Local-energy lower bounds in the triplet M = 0⁺ sector of charges −1, −1, +3 with masses 1, 1, 8 in a plane

Particles 1, 2 and 3 have charges −1, −1, +3 and masses 1, 1, 8, and move in a continuous plane, with 1/r potentials. The first two are identical, with spin ½. With ħ = 1,
H = p₁²/2 + p₂²/2 + p₃²/16 − 3/r₁ − 3/r₂ + 1/r₁₂,
where r₁ and r₂ are measured from particle 3 and p₃ = −p₁ − p₂.
The triplet M = 0⁺ sector has angular momentum 0, even parity under reflection and antisymmetry in the positions of 1 and 2. Its continuum starts at E∞ = −16, the 1s energy of the pair (1, 3), whose reduced mass is 8/9. Bound the bottom E₁ of its spectrum from below without knowing any higher level, with gaps relative to the binding energy B = E∞ − E₁.

Bounds and the final range are rounded outwards (lower ends down, upper ends up). Gaps come from the printed numbers.

Barta's inequality. Exchange symmetry forces a node on r₁ = r₂. Take φ = N exp(−S) with N = (r₂² − r₁²), which needn't be normalizable. Writing ψ = φf gives ⟨H⟩ = ∫ |φ|² Σᵢ|∇ᵢf|²/(2mᵢ) + ⟨Hφ/φ⟩, so E₁ is at least the infimum of the local energy Hφ/φ = V + Σᵢ(ΔᵢS − |∇ᵢS|² + 2∇ᵢS·∇ᵢN/N)/(2mᵢ), as the kinetic energy annihilates N. The poles of the potential V cancel if S's slope in each distance is exactly that pair's reduced mass times its attraction, divided by ½ (in a plane) plus the order of N's zero where that pair meets, here (8/9) × 3/0.5 and −0.5 × 1/1.5. That gives S₀ = (16/3)r₁ + (16/3)r₂ − (1/3)r₁₂ and, with θᵢ the angle at particle i,
Hφ/φ = −289/9 + (16/9) cos θ₁ + (16/9) cos θ₂ − (32/9) cos θ₃ + (12 + (4/3) cos θ₃)/(r₁ + r₂),
whose last term is positive and vanishes far out. The rest is least on a straight line, since a stationary triangle would need all three cosines' coefficients to share a strict sign. With particle 1, 2 or 3 in the middle it is −107/3, −107/3 or −25, so E₁ ≥ −107/3. Dropping the repulsion and p₃² gives −20, which is better. From above, 142 Hylleraas terms give E₁ ≤ −16.9395, which sets the scale B ≈ 0.9395.

Cubic corrections. Take S = S₀ + P/(ℓ² + r₁² + r₂²) with ℓ = 2, where the cubic P leaves those slopes unchanged wherever two particles meet. Hφ/φ is concave in P, so the best P solves a convex problem. Its terms were dropped one at a time, always the one least missed on a sample of triangles. The table admits them in the reverse order, and gives the best bound so far:
term added | E₁ ≥ | gap/B
(r₁³ + r₂³) | −27 | 11
(r₁ + r₂)(r₁r₂ − r₁₂²) | −23.38 | 6.9
r₁₂³ | −20.77 | 4.1
r₁₂² | −20.35 | 3.6
[r₁r₂(r₁ + r₂ − r₁₂) + r₁₂(r₁² + r₂²)/2] | −19.99 | 3.2
(r₁² + r₂²) | −19.97 | 3.2
With all the terms, ℓ = 0.1 gives −23.3, ℓ = 0.3 gives −22.33 and ℓ = 0.7 gives −21.11.

Certificates. Clearing denominators turns Hφ/φ − E into a polynomial of degree 12, and its Bernstein coefficients are checked to be nonnegative on boxes of size and shape that cover all triangles, however large. With P's coefficients rounded, which can cost a little,
P = −3.8(r₁³ + r₂³) proves E₁ ≥ −27;
P = −3.4(r₁³ + r₂³) − 0.21(r₁ + r₂)(r₁r₂ − r₁₂²) proves E₁ ≥ −23.43;
P = 0.39r₁₂² − 4.2(r₁³ + r₂³) − 0.5r₁₂³ − 0.84(r₁ + r₂)(r₁r₂ − r₁₂²) − 0.66[r₁r₂(r₁ + r₂ − r₁₂) + r₁₂(r₁² + r₂²)/2] proves E₁ ≥ −20. On a few triangles, the local energy of S₀ compares as follows with that for the last P, whose three parts use the unrounded slopes:
r₁, r₂, r₁₂ | Hφ/φ for S₀ | S's three slopes | V | terms linear in S | quadratic term | Hφ/φ
0.7, 1.4, 1.4 | −25.1 | 4.27, 1.99, 0.121 | −5.714 | 1.869 | −13.121 | −16.966
0.7, 3.5, 2.8 | −32.5 | 5.05, 0.322, 0.120 | −4.8 | 3.5 | −14.1 | −15.4
0.7, 3.5, 4.2 | −22.5 | 5.65, 0.442, −0.103 | −4.9 | 3.7 | −17.2 | −18.4
1.4, 2.1, 2.8 | −25.1 | 3.56, 1.35, 0.315 | −3.2 | −2.0 | −9.2 | −14.4
2.1, 2.8, 3.5 | −27.2 | 3.08, 1.29, 0.467 | −2.21 | −1.85 | −7.84 | −11.90
2.8, 3.5, 0.7 | −33.6 | 2.78, 1.59, −0.0403 | −0.5 | −0.6 | −6.4 | −7.5

What holds the cubic bound down at ℓ = 2. The dual optimum (uncertified) is a distribution over the triangles where Hφ/φ is least, here with r₁ ≤ r₂. Each row merges nearby triangles and shows the heaviest:
weight | r₁, r₂, r₁₂
49% | infinitely large, as ≈ 0 : 1.00 : 1.00 (flat)
41% | 4.7, 16.9, 21.6 (flat)
10% | 0.07, 1.10, 1.03 (flat)
< 1% | all others

Higher degrees. Take S = S₀ + P/(ℓ² + r₁² + r₂²)ⁿ, with P of degree 2n + 1 and ℓ from a coarse scan:
n | coefficients | ℓ | E₁ ≥ | gap/B | seconds
1 | 6 | 2 | −19.97 | 3.2 | 0.4
2 | 23 | 2 | −17.17 | 0.25 | 2
3 | 55 | 2 | −17.0011 | 0.066 | 10
4 | 106 | 1 | −16.9514 | 0.013 | 50
So −16.9514 ≤ E₁ ≤ −16.9395. The binding energy lies between 0.9395 and 0.9514.